Handy–Bessis bounds for the potential −1.6x² on −1 < x < 2

A particle is held in −1 < x < 2 by hard walls, where ψ = 0. It has H = p² + V, with V = −1.6x² and ħ = 2m = 1. Bound the lowest level, E₀.

Bounds, including derived ones, are rounded outwards (lower ones down, upper ones up). Widths and widening factors come from the printed numbers.

The lowest state has no node, so μₜ = ∫xᵗψ dx are the moments of a positive measure. For a test function h, (H − E)h = R with
  R = −h″ + (−1.6x² − E)h.
At E = E₀, ∫Rψ dx = −σ₋h(−1) − σ₊h(2), where σ₋ = |ψ′| at x = −1 and σ₊ = |ψ′| at x = 2. Taking h = xᵗ gives
  −1.6μₜ₊₂ − Eμₜ − t(t − 1)μₜ₋₂ + σ₋·(−1)ᵗ + σ₊·2ᵗ = 0
With μ₀ = 1, in terms of E, μ₁, μ₂ and μ₃,
  σ₊ = (5E + 5Eμ₁ + 8μ₂ + 8μ₃)/15
  σ₋ = (10E − 5Eμ₁ + 16μ₂ − 8μ₃)/15
  μ₄ = −1.25 + 1.25E + 0.625Eμ₁ + 2μ₂ − 0.625Eμ₂ + μ₃
  μ₅ = 1.25E − 3.75μ₁ + 1.875Eμ₁ + 2μ₂ + 3μ₃ − 0.625Eμ₃

Their Hankel matrix must be positive, also when weighted by 2 + x − x². For instance,
  μ₂μ₄ − μ₃² = −1.25μ₂ + 1.25Eμ₂ + 0.625Eμ₁μ₂ + 2μ₂² − 0.625Eμ₂² + μ₂μ₃ − μ₃² ≥ 0
Where that fails, some h has R > 0 and is not negative at a wall, which the integral above forbids at E₀. At E = −0.6,
  h = −x⁴ + x² + 4x + 4.3
  h″ = −12x² + 2
  R = 1.6x⁶ − 2.2x⁴ − 6.4x³ + 5.72x² + 2.4x + 0.58
R is positive for −1 < x < 2, with minimum 0.37 at x ≈ −0.167. As h > 0 too, the local energy E + R/h exceeds E, and E₀ > −0.6 (Barta).
At E = −0.15,
  h = x⁸ + 20x⁷ − 146x⁵ − 170x⁴ + 70x³ + 60x² + 1240x + 1297
  h″ = 56x⁶ + 840x⁵ − 2920x³ − 2040x² + 420x + 120
  R = −1.6x¹⁰ − 32x⁹ + 0.15x⁸ + 236.6x⁷ + 216x⁶ − 973.9x⁵ − 121.5x⁴ + 946.5x³ − 26.2x² − 234x + 74.55
R is positive for −1 < x < 2, with minimum 2.2 at x ≈ 1.37. Also h > 0, so E₀ > −0.15.
At E = 1.5,
  h = −x⁴ + 2x³ + 10x² − 11x − 17.7
  h″ = −12x² + 12x + 20
  R = 1.6x⁶ − 3.2x⁵ − 14.5x⁴ + 14.6x³ + 25.32x² + 4.5x + 6.55
R is positive for −1 < x < 2. Here h(−1) = 0.3 and h(2) = 0.3, and h changes sign at x ≈ −0.986 and 1.99. Kept only where h < 0, so that hR < 0, the test function is a trial state of energy below E, so E₀ < 1.5.
At E = −0.08,
  h = −x⁸ − 10x⁷ + 80x⁵ + 84x⁴ − 25x³ − 35x² − 675x − 677.5
  h″ = −56x⁶ − 420x⁵ + 1600x³ + 1008x² − 150x − 70
  R = 1.6x¹⁰ + 16x⁹ − 0.08x⁸ − 128.8x⁷ − 78.4x⁶ + 466.4x⁵ + 62.72x⁴ − 522x³ + 73.2x² + 96x + 15.8
R is positive for −1 < x < 2, with minimum 0.73 at x ≈ 0.927. Here h(−1) = 0.5 and h(2) = 0.5, and h changes sign just inside the walls, so E₀ < −0.08.
The table has the best bounds found as more moments are used, each with an exactly checked h. Diagonalization guides the search for E. The interval's width is relative to the first excitation energy, E₁ − E₀ ≈ 3.18.

moments up to | matrix size | E₀ | width | seconds
x² | 2 | ≥ −6.5 | — | 0.03
x⁴ | 3 | ≥ −2.3 | — | 0.04
x⁶ | 4 | [−0.46, 1.1] | 0.49 | 0.04
x⁸ | 5 | [−0.27, 0.03] | 0.094 | 0.06
x¹⁰ | 6 | [−0.135, −0.090] | 0.014 | 0.05
x¹² | 7 | [−0.1093, −0.1059] | 0.0011 | 0.07
x¹⁴ | 8 | [−0.10792, −0.10751] | 1.3×10⁻⁴ | 0.08
x¹⁶ | 9 | [−0.107741, −0.107727] | 4.4×10⁻⁶ | 0.1
x²⁰ | 11 | [−0.10773350, −0.10773346] | 1.3×10⁻⁸ | 0.1

With moments up to x⁸: leaving out the matrix weighted by 2 + x − x² widens the interval to [−0.45, 0.03], by a factor of 1.6.

Let E* be the lowest level for V = −0.8x². With test functions h,
  R = −h″ + (−0.8x² − E)h
  −0.8μₜ₊₂ − Eμₜ − t(t − 1)μₜ₋₂ + σ₋·(−1)ᵗ + σ₊·2ᵗ = 0
  σ₊ = (5E + 5Eμ₁ + 4μ₂ + 4μ₃)/15
  σ₋ = (10E − 5Eμ₁ + 8μ₂ − 4μ₃)/15
  μ₄ = −2.5 + 2.5E + 1.25Eμ₁ + 2μ₂ − 1.25Eμ₂ + μ₃
At E = 0.3,
  h = −x⁴ − 10x³ − 30x² + 65x + 86.4
  h″ = −12x² − 60x − 60
  R = 0.8x⁶ + 8x⁵ + 24.3x⁴ − 49x³ − 48.12x² + 40.5x + 34.08
R is positive for −1 < x < 2, with minimum 0.53 at x ≈ 1.27. Also h > 0, so E* > 0.3.
At E = 0.61,
  h = −x⁶ + 1.8x⁵ + 2.7x⁴ + 2.8x³ + 12.2x² − 32.9x − 42.15
  h″ = −30x⁴ + 36x³ + 32.4x² + 16.8x + 24.4
  R = 0.8x⁸ − 1.44x⁷ − 1.55x⁶ − 3.338x⁵ + 18.593x⁴ − 11.388x³ − 6.122x² + 3.269x + 1.3115
R is positive for −1 < x < 2, with minimum 0.053 at x ≈ 0.896. Here h(−1) = 0.05 and h(2) = 0.05, and h changes sign just inside the walls, so E* < 0.61.
Moments up to x²⁰ put E* in [0.58646329, 0.58646330], and E* − E₀ in [0.69419675, 0.69419680].